Handy–Bessis bounds for the triple well 2x¹² − 4x⁸ + x²

A particle on the whole line has H = p² + V, with V = 2x¹² − 4x⁸ + x² and ħ = 2m = 1. V has local minima of −1.23 at x ≈ ±1.06; a local minimum of 0 at x = 0; local maxima of 0.307 at x ≈ ±0.645. Bound the lowest level, E₀.

Bounds, including derived ones, are rounded outwards (lower ones down, upper ones up). Widths come from the printed numbers.

The lowest state has no node, so μₜ = ∫xᵗψ dx are the moments of a positive measure. For a test function h, (H − E)h = R with
  R = −h″ + (2x¹² − 4x⁸ + x² − E)h.
At E = E₀, ∫Rψ dx = 0. Taking h = xᵗ for even t gives
  2μₜ₊₁₂ − 4μₜ₊₈ + μₜ₊₂ − Eμₜ − t(t − 1)μₜ₋₂ = 0
With μ₀ = 1, in terms of E, μ₂, μ₄, μ₆, μ₈ and μ₁₀,
  μ₁₂ = 0.5E − 0.5μ₂ + 2μ₈
  μ₁₄ = 1 + 0.5Eμ₂ − 0.5μ₄ + 2μ₁₀
  μ₁₆ = E + 5μ₂ + 0.5Eμ₄ − 0.5μ₆ + 4μ₈
  μ₁₈ = 2 + Eμ₂ + 14μ₄ + 0.5Eμ₆ − 0.5μ₈ + 4μ₁₀
  μ₂₀ = 2E + 10μ₂ + Eμ₄ + 27μ₆ + 8μ₈ + 0.5Eμ₈ − 0.5μ₁₀

Their Hankel matrix must be positive. For instance,
  μ₈μ₁₂ − μ₁₀² = 0.5Eμ₈ − μ₁₀² − 0.5μ₂μ₈ + 2μ₈² ≥ 0
  μ₁₀μ₁₄ − μ₁₂² = −0.25E² + μ₁₀ + 0.5Eμ₂ − 2Eμ₈ + 2μ₁₀² + 0.5Eμ₁₀μ₂ − 0.5μ₁₀μ₄ − 0.25μ₂² + 2μ₂μ₈ − 4μ₈² ≥ 0
Where that fails, some h has R > 0, which the integral above forbids at E₀. At E = 0,
  h = x⁶ − 5x⁴ − 5x² + 40
  h″ = 30x⁴ − 60x² − 10
  R = 2x¹⁸ − 10x¹⁶ − 14x¹⁴ + 100x¹² + 20x¹⁰ − 159x⁸ − 5x⁶ − 35x⁴ + 100x² + 10
R is positive, with minimum 3.3 at x ≈ ±1.06. As h > 0 too, the local energy E + R/h exceeds E, and E₀ > 0 (Barta).
At E = 1.8,
  h = x⁶ − 20x⁴ + 130x² − 164
  h″ = 30x⁴ − 240x² + 260
  R = 2x¹⁸ − 40x¹⁶ + 256x¹⁴ − 248x¹² − 520x¹⁰ + 657x⁸ − 21.8x⁶ + 136x⁴ − 158x² + 35.2
R is positive, with minimum 2.5 at x ≈ ±0.594. Here h changes sign at x ≈ ±1.28. Kept only where h < 0, so that hR < 0, the test function is a trial state of energy below E, so E₀ < 1.8.
The table has the best bounds found as more moments are used, each with an exactly checked h. Diagonalization guides the search for E. The interval's width is relative to the first excitation energy, E₁ − E₀ ≈ 3.51.

moments up to | largest parity block | E₀ | width | seconds
x¹² | 4 | ≥ −1.3 | — | 0.04
x¹⁴ | 4 | ≥ −1.3 | — | 0.04
x¹⁶ | 5 | ≥ −0.8 | — | 0.04
x²⁰ | 6 | [1.06, 1.65] | 0.17 | 0.05
x²⁴ | 7 | [1.09, 1.32] | 0.066 | 0.06
x²⁸ | 8 | [1.245, 1.303] | 0.017 | 0.07
x³² | 9 | [1.251, 1.2636] | 0.0036 | 0.1
x⁴⁰ | 11 | [1.25922, 1.25988] | 1.9×10⁻⁴ | 0.1

Any positive factor may multiply both the measure and the test function, which changes the recursion. With moments up to x²⁴, and factors scaled to the diagonalized state's size:

factor | E₀ | width
exp(−0.4x²) | [1.15, 1.35] | 0.057
exp(−x²) | [1.19, 1.43] | 0.068
exp(−2x²) | [1.11, 1.43] | 0.091
exp(−0.3x⁴) | [1.224, 1.35] | 0.036
exp(−0.7x⁴) | [1.209, 1.288] | 0.023
exp(−2x⁴) | [−22.4, 1.67] | 6.9

With the factor exp(−0.7x⁴),
  R = −h″ + 5.6x³h′ + (2x¹² − 4x⁸ − 7.84x⁶ + 9.4x² − E)h
  2μₜ₊₁₂ − 4μₜ₊₈ − 7.84μₜ₊₆ + 0.2(28t + 47)μₜ₊₂ − Eμₜ − t(t − 1)μₜ₋₂ = 0
At E = 0.8,
  h = x⁴ − 0.7x² + 1.6
  h′ = 4x³ − 1.4x
  h″ = 12x² − 1.4
  R = 2x¹⁶ − 1.4x¹⁴ − 0.8x¹² − 5.04x¹⁰ − 0.912x⁸ + 19.256x⁶ − 15.22x⁴ + 3.6x² + 0.12
R is positive, with minimum 0.12 at x = 0. Also h > 0, so E₀ > 0.8.
At E = 1.3,
  h = x¹⁰ − 2.7x⁸ + 4.3x⁶ − 8.2x⁴ + 6.3x² − 9.8
  h′ = 10x⁹ − 21.6x⁷ + 25.8x⁵ − 32.8x³ + 12.6x
  h″ = 90x⁸ − 151.2x⁶ + 129x⁴ − 98.4x² + 12.6
  R = 2x²² − 5.4x²⁰ + 4.6x¹⁸ − 13.44x¹⁶ + 16.568x¹⁴ + 44.888x¹² − 108.552x¹⁰ + 88.218x⁸ − 38.318x⁶ + 11.44x⁴ − 1.91x² + 0.14
R is positive, with minimum 0.017 at x ≈ ±0.418. Here h changes sign at x ≈ ±1.50, so E₀ < 1.3.

moments up to | E₀ with this factor | width | seconds
x¹² | ≥ −10.0 | — | 0.04
x¹⁴ | [−1.6, 3.3] | 1.4 | 0.04
x¹⁶ | [0.95, 3.3] | 0.67 | 0.05
x²⁰ | [1.07, 1.43] | 0.10 | 0.06
x²⁴ | [1.209, 1.288] | 0.023 | 0.07
x²⁸ | [1.2559, 1.276] | 0.0057 | 0.09
x³² | [1.2564, 1.2603] | 0.0011 | 0.1
x⁴⁰ | [1.25951, 1.25965] | 4.0×10⁻⁵ | 0.2

Perturbation theory about the oscillator 16x², whose lowest state is exp(−2x²), multiplies that state by 1 + h₁ + h₂ + …, with
  h₁ = (3732075x² + 60900x⁴ + 64960x⁶ + 55680x⁸ − 135168x¹⁰ − 81920x¹²)/3932160
Its partial sums, of the terms as rounded, compare with the best bounds on E₀ as follows.

order | energy term | sum | (sum − nearer bound)/(E₁ − E₀)
0 and 1 | ≈ 2.102 | 2.102 | 0.24
2 | ≈ −0.608 | 1.494 | 0.067
3 | ≈ 15.193 | 16.687 | 4.4
4 | ≈ −6349.263 | −6332.576 | −1800

Let E* be the lowest level for odd states. With test functions x exp(−0.7x⁴) h,
  R = −h″ + (5.6x³ − 2x⁻¹)h′ + (2x¹² − 4x⁸ − 7.84x⁶ + 15x² − E)h
  2μₜ₊₁₂ − 4μₜ₊₈ − 7.84μₜ₊₆ + 0.2(28t + 75)μₜ₊₂ − Eμₜ − t(t + 1)μₜ₋₂ = 0
  μ₁₂ = 0.5E − 7.5μ₂ + 3.92μ₆ + 2μ₈
  μ₁₄ = 3 + 0.5Eμ₂ − 13.1μ₄ + 3.92μ₈ + 2μ₁₀
  μ₁₆ = E − 5μ₂ + 0.5Eμ₄ − 10.86μ₆ + 4μ₈ + 3.92μ₁₀
At E = 3,
  h = x⁴ − x² + 1.8
  h′ = 4x³ − 2x
  h″ = 12x² − 2
  R = 2x¹⁶ − 2x¹⁴ − 0.4x¹² − 3.84x¹⁰ + 0.64x⁸ + 23.288x⁶ − 29.2x⁴ + 10x² + 0.6
R is positive, with minimum 0.60 at x = 0. Also h > 0, so E* > 3.
At E = 5.1,
  h = x⁸ + 10x⁶ − 38.5x⁴ + 41x² − 52
  h′ = 8x⁷ + 60x⁵ − 154x³ + 82x
  h″ = 56x⁶ + 300x⁴ − 462x² + 82
  R = 2x²⁰ + 20x¹⁸ − 81x¹⁶ + 34.16x¹⁴ − 28.4x¹² + 197.64x¹⁰ + 367.46x⁸ − 1155.22x⁶ + 850.55x⁴ − 219.1x² + 19.2
R is positive, with minimum 0.74 at x ≈ ±0.919. Here h changes sign at x ≈ ±1.56, so E* < 5.1.
Moments up to x⁴⁰ put E* in [4.76767, 4.76800], and E* − E₀ in [3.50802, 3.50849].